Handy–Bessis bounds for the well 0.1 exp(2x) + 0.5 exp(x) − 8 exp(−x) + exp(−2x)

A particle on the whole line has H = ½p² + V, with V = 0.1 exp(2x) + 0.5 exp(x) − 8 exp(−x) + exp(−2x) and ħ = m = 1. Bound the lowest level, E₀.

Bounds, including derived ones, are rounded outwards (lower ones down, upper ones up). Unless stated otherwise, widths come from the printed numbers.

In z = eˣ the potential is 0.1z² + 0.5z − 8z⁻¹ + z⁻², and a prime is d/dx = z d/dz. The lowest state has no node, so μₜ = ∫zᵗψ dx are the moments of a positive measure. For a test function h, (H − E)h = R with
  R = −0.5h″ + (0.1z² + 0.5z − 8z⁻¹ + z⁻² − E)h.
At E = E₀, ∫Rψ dx = 0. Taking h = zᵗ for any integer t gives
  0.1μₜ₊₂ + 0.5μₜ₊₁ − [0.5t² + E]μₜ − 8μₜ₋₁ + μₜ₋₂ = 0
With μ₀ = 1, in terms of E, μ₁, μ₋₁ and μ₂,
  μ₋₂ = E − 0.5μ₁ + 8μ₋₁ − 0.1μ₂
  μ₋₃ = −0.5 + 8E − 4.1μ₁ + 64.5μ₋₁ + Eμ₋₁ − 0.8μ₂
  μ₃ = 80 + 5μ₁ + 10Eμ₁ − 10μ₋₁ − 5μ₂
  μ₋₄ = −4.1 + 66E + E² − 33.8μ₁ − 0.5Eμ₁ + 531.5μ₋₁ + 16Eμ₋₁ − 6.6μ₂ − 0.1Eμ₂

Their Hankel matrix must be positive, also when weighted by z. Where that fails, some h has R > 0, which the integral above forbids at E₀. At E = −15,
  h = z² − 2z + 1.35 − 0.21z⁻¹ + 0.01z⁻²
  h″ = 4z² − 2z − 0.21z⁻¹ + 0.04z⁻²
  R = 0.1z⁴ + 0.3z³ + 12.135z² − 36.346z + 37.146 − 15.84z⁻¹ + 3.16z⁻² − 0.29z⁻³ + 0.01z⁻⁴
R is positive for z > 0, with minimum 0.022 at z ≈ 0.245. As h > 0 too, the local energy E + R/h exceeds E, and E₀ > −15 (Barta).
At E = −11,
  h = z⁴ + 200z³ − 400z² + 740 − 584z⁻¹ + 142z⁻² − 14z⁻³ + 0.5z⁻⁴
  h″ = 16z⁴ + 1800z³ − 1600z² − 584z⁻¹ + 568z⁻² − 126z⁻³ + 8z⁻⁴
  R = 0.1z⁶ + 20.5z⁵ + 63z⁴ + 1092z³ − 5125z² + 3711.6z + 7462.2 − 11982.4z⁻¹ + 6683.05z⁻² − 1810.75z⁻³ + 255.5z⁻⁴ − 18z⁻⁵ + 0.5z⁻⁶
R is positive for z > 0, with minimum 2.5 at z ≈ 0.171. Here h changes sign at z ≈ 0.143 and 0.602. Kept only where h < 0, so that hR < 0, the test function is a trial state of energy below E, so E₀ < −11.
The table has the best bounds found as more moments are used, each with an exactly checked h. Diagonalization guides the search for E. The interval's width is relative to the first excitation energy, E₁ − E₀ ≈ 4.75.

moments | matrix size | E₀ | width | seconds
z⁻² to z² | 3 | ≥ −15.9 | — | 0.02
z⁻³ to z³ | 4 | ≥ −15.9 | — | 0.02
z⁻⁴ to z⁴ | 5 | ≥ −14.6 | — | 0.03
z⁻⁵ to z⁵ | 6 | [−14.4, −3.0] | 2.4 | 0.05
z⁻⁶ to z⁶ | 7 | [−14.2, −11.7] | 0.53 | 0.04
z⁻⁷ to z⁷ | 8 | [−13.45, −11.7] | 0.37 | 0.05
z⁻⁸ to z⁸ | 9 | [−13.45, −12.83] | 0.13 | 0.06
z⁻¹⁰ to z¹⁰ | 11 | [−13.26, −12.91] | 0.074 | 0.08
z⁻¹² to z¹² | 13 | [−13.155, −13.087] | 0.014 | 0.1
z⁻¹⁴ to z¹⁴ | 15 | [−13.148, −13.121] | 0.0057 | 0.2
z⁻¹⁶ to z¹⁶ | 17 | [−13.143, −13.1313] | 0.0025 | 0.2

With moments from z⁻¹⁰ to z¹⁰: leaving out the matrix weighted by z changes the unrounded width by less than 3%.

Let E* be the lowest level for V = 0.1 exp(2x) + 0.25 exp(x) − 8 exp(−x) + exp(−2x). With test functions h,
  R = −0.5h″ + (0.1z² + 0.25z − 8z⁻¹ + z⁻² − E)h
  0.1μₜ₊₂ + 0.25μₜ₊₁ − [0.5t² + E]μₜ − 8μₜ₋₁ + μₜ₋₂ = 0
  μ₋₂ = E − 0.25μ₁ + 8μ₋₁ − 0.1μ₂
  μ₋₃ = −0.25 + 8E − 2.1μ₁ + 64.5μ₋₁ + Eμ₋₁ − 0.8μ₂
  μ₃ = 80 + 5μ₁ + 10Eμ₁ − 10μ₋₁ − 2.5μ₂
At E = −15,
  h = z³ + 50z² − 70z + 30 + 10z⁻¹ − 3z⁻² + 0.2z⁻³
  h″ = 9z³ + 200z² − 70z + 10z⁻¹ − 12z⁻² + 1.8z⁻³
  R = 0.1z⁵ + 5.25z⁴ + 16z³ + 627.5z² − 1405.5z + 1062.2 − 165.73z⁻¹ − 88.95z⁻² + 36.1z⁻³ − 4.6z⁻⁴ + 0.2z⁻⁵
R is positive for z > 0, with minimum 1.7 at z ≈ 0.254. Also h > 0, so E* > −15.
Moments from z⁻¹⁶ to z¹⁶ put E* in [−13.218, −13.2067], and E* − E₀ in [−0.0867, −0.0637].